Temple's bound for an excited level of BeLi₂H₄¹³⁺ as a piece of the body-centred cubic lattice

Nuclei 1–7, of charges 1, 1, 3, 4, 1, 1, 3, are fixed at (0,2,1), (1,1,2), (1,3,0), (2,0,1), (2,2,1), (2,2,3) and (3,3,2), in units of 0.6/√3. An electron in ℝ³, at distances r₁, …, r₇ from them, has H = −½Δ − 1/r₁ − 1/r₂ − 3/r₃ − 4/r₄ − 1/r₅ − 1/r₆ − 3/r₇ in atomic units. We enclose the lowest level E that transforms like x+z under Cs, about the centroid, from a trial function's mean ⟨H⟩ and variance σ².

Bounds are rounded outwards (lower ones down, upper ones up), and gaps come from the printed numbers. Each basis's ⟨H⟩ and Eckart's numerator are rounded up, and ρ and Eckart's denominator down.

The point group Cs makes the sites within {1,6} and {3,7} equivalent. The distances, which the sums use unrounded, are
site | to 1 | to 2 | to 3 | to 4 | to 5 | to 6 | to 7 | others' charge/distance, summed
1 | 0 | 0.6 | 0.6 | 0.980 | 0.693 | 0.980 | 1.15 | 15.8
2 | 0.6 | 0 | 0.980 | 0.6 | 0.6 | 0.6 | 0.980 | 17.8
3 | 0.6 | 0.980 | 0 | 1.15 | 0.6 | 1.15 | 0.980 | 11.8
4 | 0.980 | 0.6 | 1.15 | 0 | 0.693 | 0.980 | 1.15 | 10.4
5 | 0.693 | 0.6 | 0.6 | 0.693 | 0 | 0.693 | 0.6 | 20.3

All trial functions below have E's symmetry. If ρ is at most the next level of that symmetry, then ⟨(H−E)(H−ρ)⟩ ≥ 0, so E ≥ ⟨H⟩ − σ²/(ρ − ⟨H⟩) once ⟨H⟩ < ρ. Birman–Schwinger with N Sturmian shells on each of the 7 sites and a bounded tail certifies these floors under the first three such levels:
N | lowest | second | third | time
2 | −22.4 | −15.5 | −14.3 | 20 ms
4 | −15.9 | −11.1 | −9.23 | 20 ms
6 | −15.4 | −10.6 | −8.96 | 70 ms
8 | −15.2 | −10.5 | −8.93 | 0.4 s
10 | −15.16 | −10.45 | −8.922 | 2.2 s
So take ρ = −10.5.

As a first trial function u, add up
e^(−1.5rᵢ²) + 3e^(−8rᵢ²) for i = 1, and its negative for i = 6;
3e^(−1.5rᵢ²) + 10e^(−8rᵢ²) + 4e^(−50rᵢ²) for i = 3, and its negative for i = 7.
With T = −½Δ and V = T − H, normalized u has ⟨T⟩ = 7.22, ⟨V⟩ = 21.84, ‖Tu‖² = 131.8, 2⟨Tu,Vu⟩ = 474.3 and ⟨V²⟩ = 583.6. So ⟨H⟩ is in [−14.63, −14.62] and σ² = ‖Hu‖² − ⟨H⟩² ≈ 131.8 − 474.3 + 583.6 − 213.8, from unrounded integrals, is at most 27.3, which gives E ≥ −14.63 − 27.3/4.12 ≥ −21.3.

Now give each site Gaussians with exponents 0.15×2.5ʲ, j = 0–32 for s, 0–16 for p, 0–7 for d and 2–5 for f, and keep their combinations of that symmetry; the interval integrals take 22 s. Temple uses the Ritz vector, and Lehmann's bound is Temple's maximized over the basis, which grows in j or in angular momentum, whichever gives the smaller σ². The split is the percentage of σ² within 0.03 of a site, from 0.03 to 0.3, and beyond 0.3 (uncertified).
basis | size | ⟨H⟩ | σ² ≤ | split | Temple | Lehmann | its gap/(−E)
s, j≤4 | 10 | −14.50 | 35.9 | 37/51/12 | −23.5 | −20.4 | 39%
s, j≤7 | 16 | −14.79 | 20.5 | 74/16/10 | −19.6 | −18.3 | 23%
s, j≤11 | 24 | −14.80 | 6.52 | 51/18/31 | −16.4 | −16.2 | 9.3%
sp, j≤11 | 132 | −15.102 | 3.07 | 96/2/2 | −15.77 | −15.49 | 2.6%
sp, j≤16 | 187 | −15.1020 | 0.426 | 73/10/17 | −15.195 | −15.188 | 0.57%
sp, j≤21 | 197 | −15.1020 | 0.149 | 24/28/48 | −15.135 | −15.126 | 0.16%
spd, j≤21 | 325 | −15.10487 | 0.0348 | 90/4/6 | −15.1125 | −15.1121 | 0.048%
spd, j≤26 | 335 | −15.10487 | 0.00694 | 48/22/30 | −15.1064 | −15.1062 | 0.0088%
spdf, j≤26 | 427 | −15.104907 | 0.00352 | 90/4/6 | −15.10568 | −15.10565 | 0.0049%
spdf, j≤32 | 439 | −15.104907 | 0.000572 | 39/23/38 | −15.10504 | −15.10502 | 0.00075%
In the last row Temple's bound is 0.000572/4.60 ≈ 0.00012 under ⟨H⟩, and beats the Sturmian floor −15.16.

Raising the top exponent from 3576 to 349246 divides σ² by 7.2 and lifts Temple's bound by 0.58, while the unrounded ⟨H⟩ moves by 3×10⁻⁵. A missing cusp costs variance in proportion to (charge × ψ)² at the site. The best ψ has |ψ| = 0.75 at {1,6}, |ψ| < 0.0001 at {2}, |ψ| = 2.4 at {3,7}, |ψ| < 0.0001 at {4} and |ψ| < 0.0001 at {5}, which, counting every site, predicts shares of 1%, <1%, 99%, <1% and <1%; within 0.03 of the sites, the row sp, j≤11 has 1%, <1%, 99%, <1% and <1%. In the row sp, j≤11, Lehmann's vector cuts Temple's error, measured from −15.104907, 1.7-fold although only 62% of it is the wanted state; 38% is the last row's second Ritz state, at −10.4.

Leaving out some of the 439 functions moves the two unrounded bounds as follows:
left out | ⟨H⟩ rises by | Lehmann falls by
j>11 | 3.1×10⁻⁵ | 0.22
exponents up to 0.375 | 6.7×10⁻⁷ | 5.3×10⁻⁷
p | 0.0019 | 0.023
d | 0.00089 | 0.0080
f | 3.6×10⁻⁵ | 0.00051
those on {1,6} | 0.0050 | 0.068
those on {2} | 2.9×10⁻⁵ | 0.00067
those on {3,7} | 0.33 | 0.42
those on {4} | 0.00077 | 0.0035
those on {5} | 0.00025 | 0.0056

The second level's floor from N = 2, −15.5, is under E itself and can't serve as ρ. With ρ = −11.1 from N = 4, Temple's last gap would be 0.00014 in place of 0.00012. Lehmann's method with two levels under ρ = −8.93 gives E ≥ −15.10500. Its floor for the second level of this symmetry, with the second Ritz value, puts that level in [−10.41199, −10.41168], which is [4.69291, 4.69332] above E. By Eckart's inequality, at most (⟨H⟩ − E)/(ρ − E) ≤ 9.3×10⁻⁵/4.60 ≤ 2.1×10⁻⁵ of the last Ritz vector's squared norm lies outside the true state. Altogether −15.105 ≤ E ≤ −15.104907.